A sum of squares for a cluster–Ising model on a pentagon

Each site has a spin ½ with Pauli matrices X, Y, Z, and a string is a product of these. Enclose the lowest eigenvalue E₀ of
  H = −2X₁Z₂Z₅ − Z₁X₂Z₃ − Z₂X₃Z₄ − 2Z₃X₄Z₅ − 3Z₁Z₄X₅ − X₁X₂ − 4X₁X₅ − X₂X₃ − X₃X₄ − 4X₄X₅

Bounds are rounded outwards (lower ones down, upper ones up). Unless stated otherwise, percentages come from the rounded numbers as printed.

Giving each term its own lowest eigenvalue, E₀ ≥ −20. The aim is to write the energy as a constant plus squares A†A, whose means cannot be negative. H is unchanged by the site permutation (1 4)(2 3). Average the ground state over the group that this generates, and write ≃ between operators that then have equal means. Then H ≃ −4X₁Z₂Z₅ − 2Z₁X₂Z₃ − 3Z₁Z₄X₅ − 2X₁X₂ − 8X₁X₅ − X₂X₃. In A†A, two strings with real coefficients leave a cross term only if they commute, and a relative factor i reverses that. Take
  A₁ = 2Y₁Z₃ + 5Z₁Y₄ − 4Z₃Y₅ − 5Y₁X₂Z₄X₅
    A₁² = 70 − 16Y₁Y₅ − 20X₂Z₃Z₄X₅ − 40Z₁Z₃Y₄Y₅ − 50X₁X₂X₄X₅ ≃ 70 − 16Y₁Y₅ − 20Z₁Z₂X₃X₅ − 40Y₁Z₂Z₄Y₅ − 50X₁X₂X₄X₅
  A₂ = 9 − 4X₁Z₂Z₅ − 2Z₁X₂Z₃ − Z₁Z₄X₅ − X₁X₂ − 3X₁X₅ − X₂X₃ − 3X₄X₅
    A₂² = 122 − 72X₁Z₂Z₅ − 36Z₁X₂Z₃ − 18Z₁Z₄X₅ − 18X₁X₂ − 54X₁X₅ − 18X₂X₃ − 54X₄X₅ + 16Y₁Y₂Z₃Z₅ + 8Y₁Z₂Z₄Y₅ + 4X₂Z₃Z₄X₅ + 12Z₁X₂Z₃X₄X₅ + 2Z₁X₂X₃Z₄X₅ + 6X₂X₅ + 2X₁X₃ + 6X₁X₂X₄X₅ + 6X₁X₂X₃X₅ + 18X₁X₄ + 6X₂X₃X₄X₅ ≃ 122 − 72X₁Z₂Z₅ − 36Z₁X₂Z₃ − 18Z₁Z₄X₅ − 18X₁X₂ − 108X₁X₅ − 18X₂X₃ + 16Y₁Y₂Z₃Z₅ + 8Y₁Z₂Z₄Y₅ + 4Z₁Z₂X₃X₅ + 12Z₁X₂Z₃X₄X₅ + 2Z₁X₂X₃Z₄X₅ + 6X₂X₅ + 2X₁X₃ + 6X₁X₂X₄X₅ + 12X₁X₂X₃X₅ + 18X₁X₄
  A₃ = Z₂X₃Z₄ − 6X₁X₅ + X₂X₃ − 3iY₁Z₄ + 3X₁X₄ + X₂X₅
    A₃†A₃ = 57 − 12X₁Z₂X₃Z₄X₅ − 12X₁X₂X₃X₅ − 36Z₁Z₄X₅ − 36X₄X₅ − 12X₁X₂ + 6X₁X₂X₃X₄ + 2X₃X₅ + 6X₁X₂X₄X₅ ≃ 57 − 12Z₁X₂Z₃X₄X₅ − 12X₁X₂X₃X₅ − 36Z₁Z₄X₅ − 36X₁X₅ − 12X₁X₂ + 6X₁X₂X₃X₄ + 2X₂X₅ + 6X₁X₂X₄X₅
  A₄ = 5Z₂Y₃Z₄ + iZ₄X₅ − 5iX₁Z₅ + 8iX₄Z₅
    A₄†A₄ = 115 − 80Z₂Y₃Y₄Z₅ + 16Y₄Y₅ − 80X₁X₄ ≃ 115 − 80Y₁Y₂Z₃Z₅ + 16Y₁Y₅ − 80X₁X₄
Let W = A₁² + 5A₂² + 5A₃†A₃ + A₄†A₄, and compare it with the energy term by term:
operator | coefficient in W | in 90H
X₁Z₂Z₅ | 5·(−72) = −360 | −360
Z₁X₂Z₃ | 5·(−36) = −180 | −180
Z₁Z₄X₅ | 5·(−18) + 5·(−36) = −270 | −270
X₁X₂ | 5·(−18) + 5·(−12) = −150 | −180
X₁X₅ | 5·(−108) + 5·(−36) = −720 | −720
X₂X₃ | 5·(−18) = −90 | −90
Y₁Y₅ | −16 + 16 = 0 | 0
Z₁Z₂X₃X₅ | −20 + 5·4 = 0 | 0
Y₁Z₂Z₄Y₅ | −40 + 5·8 = 0 | 0
X₁X₂X₄X₅ | −50 + 5·6 + 5·6 = 10 | 0
Y₁Y₂Z₃Z₅ | 5·16 − 80 = 0 | 0
Z₁X₂Z₃X₄X₅ | 5·12 + 5·(−12) = 0 | 0
Z₁X₂X₃Z₄X₅ | 5·2 = 10 | 0
X₂X₅ | 5·6 + 5·2 = 40 | 0
X₁X₃ | 5·2 = 10 | 0
X₁X₂X₃X₅ | 5·12 + 5·(−12) = 0 | 0
X₁X₄ | 5·18 − 80 = 10 | 0
X₁X₂X₃X₄ | 5·6 = 30 | 0
1 | 70 + 5·122 + 5·57 + 115 = 1080 | 0
So 90H ≃ W − 1080 − 30X₁X₂ − 10X₁X₂X₄X₅ − 10Z₁X₂X₃Z₄X₅ − 40X₂X₅ − 10X₁X₃ − 10X₁X₄ − 30X₁X₂X₃X₄. As ⟨W⟩ ≥ 0 and no string's mean exceeds 1 in size, E₀ ≥ (−1080 − 30 − 10 − 10 − 40 − 10 − 10 − 30)/90 = −122/9 ≥ −13.5556.

For an upper bound, start from the uniform mixture with X₂X₃ = X₃X₄ = X₁X₅ = X₄X₅ = 1. With c = cos θ and s = sin θ, U = exp(iθG/2) has U†PU = cP + i·sPG if P anticommutes with G. Apply U in turn for
  G = Z₁Y₄, c₁ = 24/25, s₁ = 7/25
  G = X₂Y₃X₄Z₅, c₂ = 40/41, s₂ = 9/41
  G = X₁Y₂X₃Z₅, c₃ = 40/41, s₃ = 9/41
Only products of the fixed strings have nonzero means in the starting state, so ⟨X₁Z₂Z₅⟩ = c₂s₃ = 360/1681, ⟨Z₁X₂Z₃⟩ = ⟨Z₂X₃Z₄⟩ = 0, ⟨Z₃X₄Z₅⟩ = s₂c₃ = 360/1681, ⟨Z₁Z₄X₅⟩ = s₁ = 7/25, ⟨X₁X₂⟩ = c₁c₃ = 192/205, ⟨X₁X₅⟩ = ⟨X₄X₅⟩ = c₁c₂c₃ = 1536/1681, ⟨X₂X₃⟩ = c₂c₃ = 1600/1681, ⟨X₃X₄⟩ = c₁c₂ = 192/205. This gives ⟨H⟩ = −2·(360/1681) − 2·(360/1681) − 3·(7/25) − 192/205 − 4·(1536/1681) − 1600/1681 − 192/205 − 4·(1536/1681) ≤ −11.8315.

Hence −13.5556 ≤ E₀ ≤ −11.8315, a gap of 15% of the trial energy's depth below the spectrum's mean (at 0). Numerically (uncertified) E₀ ≈ −12.4217, so the lower bound has 66% of the slack. Of the unrounded lower bound's slack in the ground state, in shares rounded to add up, the squares in turn hold 6%, 27%, 10%, 15%, and the leftover terms 42%.